Twelve bosons on Haldane's sphere at 2l = 7 with gate-screened repulsion

N = 12 bosons share the 8 orbitals of one Landau level on a sphere, a finite shell with l = 7/2. That is one flux quantum above the value 2l = (2/3) N − 2 of the Read–Rezayi ν = 3/2 state. With n_m the number of pairs of angular momentum 2l − m (m even), and Haldane's pseudopotentials V_m as coefficients,
H = 0.7691 n₀ + 0.1942 n₂ + 0.1233 n₄ + 0.101 n₆.
These are the rounded values for 1/r − 1/√(r² + 16) (in units of e²/εℓ) in the n = 0 Landau level, with r the chord in magnetic lengths ℓ and radius √(7/2). There is no neutralizing background. Bound the ground-state energy E.

Bounds are rounded outwards (lower ones down, upper ones up), and the certificate's constant down. Gaps come from the printed numbers.

The 4 numbers n_m ≥ 0 sum to 66. Spread evenly over the pair states they give 27.20, the mean energy of all 50,388 states. The occupations 30007002 of the L_z orbitals give E ≤ 21.00. An unrestricted condensate (50 ms) gives E ≤ 22.22. The best vector in 1,656 occupation states (40 ms) gives E ≤ 18.76. Gaps to the best upper bound are given as shares of the 8.44 gained below that mean.

Minimizing ⟨H⟩ over mean n_m, under conditions that every state obeys, bounds E from below. The rank-k density multipole has the square G_k = 12 + 2 Σ R_k(m) n_m ≥ 0, where the 6j symbol in R_k(m) = 8(−1)^m{7/2 7/2 7−m; 7/2 7/2 k} makes it a polynomial in x = (7 − m)(8 − m)/31.5 − 1: R₁ = x, R₂ = (63 x² + 2 x − 21)/40.
With G₁ alone, the minimum 12.46 has n₂ = 61 and n₄ = 5, where R₁ ≈ −0.048, −0.619 and G₁ = 0. Dually, with rounded multipliers, every V_m ≥ 0.2001 + 0.1241 R₁, and Σ R_k n_m ≥ −6, so E ≥ 66·0.2001 − 6·0.1241 ≥ 12.46.
With G₁ and G₂ alone, the minimum 17.83 has n₀ = 425/39, n₂ = 543/13 and n₆ = 40/3, where R₂ ≈ 0.467, −0.524, 0.810 and G₁ = G₂ = 0. Dually, again with rounded multipliers, every V_m ≥ 0.3296 + 0.4336 R₁ + 0.2191 R₂, so E ≥ 66·0.3296 − 6·0.6527 ≥ 17.83.
With G₁, …, G₃ alone, the minimum 17.87 has n₀ ≈ 10.98, n₂ = 538/13, n₄ = 7/11 and n₆ = 13, where R₃ ≈ 0.212, −0.013, 0.403, −0.619 and G₁ = G₂ = G₃ = 0.
Each row gives the bound, and the multipole that its minimum violates most, both from unrounded n_m.
conditions | E ≥ | gap | worst multipole | time
G_k, k ≤ 1 | 12.46 | 75% | G₂ = −51 | <1 ms
G_k, k ≤ 2 | 17.83 | 11% | G₃ = −0.97 | <1 ms
G_k, k ≤ 3 | 17.87 | 11% | all ≥ 0 | <1 ms
Onsager's choice, subtracting the potential's own multipole expansion, gives 16.55 (gap 26%).

A rounded certificate for the full linear program subtracts
0.201 G₁ + 0.115 G₂ + 0.034 G₃
from H, leaving the constant −4.2000 and pair energies ≥ 0.3333. So E ≥ 66·0.3333 − 4.2000 ≥ 17.79. The best trial state's excess of 0.97 over that sits, by unrounded values, in G₃ (54%), G₂ (39%) and n₂ (5%), with the other 2% in smaller terms. The unrounded certificate, which isn't printed, proves the stronger 17.87.

In all, 17.87 ≤ E ≤ 18.76, with the lower bound from the unrounded certificate.

The mean n_m at each optimum, and the structure factor from all the unrounded n_m (uncertified):
m | x | spread evenly | linear program | best trial
0 | 0.78 | 27.50 | 10.98 | 13.01
2 | −0.05 | 20.17 | 41.38 | 33.80
4 | −0.62 | 12.83 | 0.64 | 10.89
6 | −0.94 | 5.50 | 13.00 | 8.29
G_k/12 for k = 1, …, 7, linear program: 0, 0, 0, 4.95, 3.43, 1.19, 2.82.
Best trial: 0.00, 0.27, 1.26, 3.38, 2.99, 2.18, 2.55.

Adding ⟨H⟩ ≤ 18.76 and extremizing each quantity proves that every ground state has 10.97 ≤ ⟨n₀⟩ ≤ 13.19, 30.99 ≤ ⟨n₂⟩ ≤ 41.59, 28.82 ≤ ⟨G₄⟩ ≤ 60.08 and G₁ ≤ 4.25. As L(L + 1) = 15.75 G₁, its angular momentum is L ≤ 7, out of a possible 42.